Sharing out the kinetic energy in H₆⁵⁺ as a piece of the body-centred cubic lattice

Nuclei 1–6, each of charge 1, are fixed at (0,0,1), (0,2,1), (1,1,0), (1,1,2), (2,0,1) and (2,2,1), in units of 3/√3. An electron in ℝ³, at distances r₁, …, r₆ from them, has H = −½Δ − 1/r₁ − … − 1/r₆ in atomic units. How well do fragments of fewer than 6 nuclei bound its ground energy E from below?

Bounds are rounded outwards (lower ones down, upper ones up). Gaps, and the percentages of them closed, come from the printed bounds.

The point group D₄h makes the sites within {1,2,5,6} and {3,4} equivalent. The distances are
site | to 1 | to 2 | to 3 | to 4 | to 5 | to 6
1 | 0 | 3.46 | 3 | 3 | 3.46 | 4.90
3 | 3 | 3 | 0 | 3.46 | 3 | 3

If H is an average of Hamiltonians with charges on fewer sites, E is at least the average of their ground energies, since H's ground state is a trial state for each of these fragments. If each fragment's weight is shared among its images under D₄h, it's enough to match the total charges 4 on {1,2,5,6} and 2 on {3,4}. Single atoms do best with charge 6 each and the weights 2/3 and 1/3, which gives E ≥ −18. For more sites, a search with linear programs picks weights, and charges in steps of 0.5. Pairs are certified in spheroidal coordinates, larger fragments by Birman–Schwinger.

With nearest-neighbour pairs:
−½Δ − 4/r₁ − 2/r₃ (sites 3 apart) ≥ −8.668, weight 1
Its images average to H, so E ≥ −8.668.

With all pairs:
−½Δ − 3/r₁ − 3/r₆ (sites 4.90 apart) ≥ −5.113, weight 2/3
−½Δ − 3/r₃ − 3/r₄ (sites 3.46 apart) ≥ −5.371, weight 1/3
The charges add up: (2/3)(6) = 4 on {1,2,5,6}; (1/3)(6) = 2 on {3,4}. So E ≥ −(2/3)(5.113) − (1/3)(5.371) ≥ −5.199.

With triples:
−½Δ − 2/r₁ − 2/r₂ − 2/r₅ (sites 3.46, 3.46, 4.90 apart) ≥ −3.184, weight 1/2
−½Δ − 2/r₁ − 2/r₃ − 2/r₄ (sites 3, 3, 3.46 apart) ≥ −3.401, weight 1/2
The charges add up: (1/2)(6) + (1/2)(2) = 4 on {1,2,5,6}; (1/2)(4) = 2 on {3,4}. So E ≥ −(1/2)(3.184) − (1/2)(3.401) ≥ −3.293.

With quadruples:
−½Δ − 1.5/r₁ − 1.5/r₂ − 1.5/r₅ − 1.5/r₆ (sites 3.46, 3.46, 4.90, 4.90, 3.46, 3.46 apart) ≥ −2.425, weight 1/3
−½Δ − 1.5/r₁ − 1.5/r₃ − 1.5/r₄ − 1.5/r₆ (sites 3, 3, 4.90, 3.46, 3, 3 apart) ≥ −2.715, weight 2/3
The charges add up: (1/3)(6) + (2/3)(3) = 4 on {1,2,5,6}; (2/3)(3) = 2 on {3,4}. So E ≥ −(1/3)(2.425) − (2/3)(2.715) ≥ −2.619.

All 6 nuclei together, with 20 Sturmian shells each, give −2.3676 ≤ E ≤ −2.3662 in 3.1 s. Gaps are measured from −2.3662.
fragments | site sets tried | lower | gap/(−E) | previous gap closed | added time
atoms | 2 | −18 | 661% | – | –
nearest-neighbour pairs | 1 | −8.668 | 266% | 60% | 0.1 s
all pairs | 4 | −5.199 | 120% | 55% | 0.1 s
triples | 4 | −3.293 | 39% | 67% | 8.1 s
quadruples | 4 | −2.619 | 11% | 73% | 7.1 s

By weight, the chosen pairs are 4.42 apart, against 3.41 over all 15 pairs. Searching again without one pair and its equivalents takes −5.199 to −5.379 for {3,4} and −5.371 for {1,6}. The pair bound lets each fragment choose its own state, with these uncertified moments:
state | ⟨−½Δ⟩ | ⟨1/r⟩ at 1,2,5,6 | ⟨1/r⟩ at 3,4
{1,6}, charges 3, 3 | 4.50 | 1.60 | –
{3,4}, charges 3, 3 | 4.48 | – | 1.64
all 6 | 0.41 | 0.409 | 0.569
On average they pay 4.49 of kinetic energy for 9.69 of attraction, where the real state pays 0.41 for 2.8.

The nuclei repel by at least 4.518, so the −3.293 from triples, unlike the atoms' bound, puts this geometry above −0.5, the energy of hydrogen and 5 distant bare nuclei.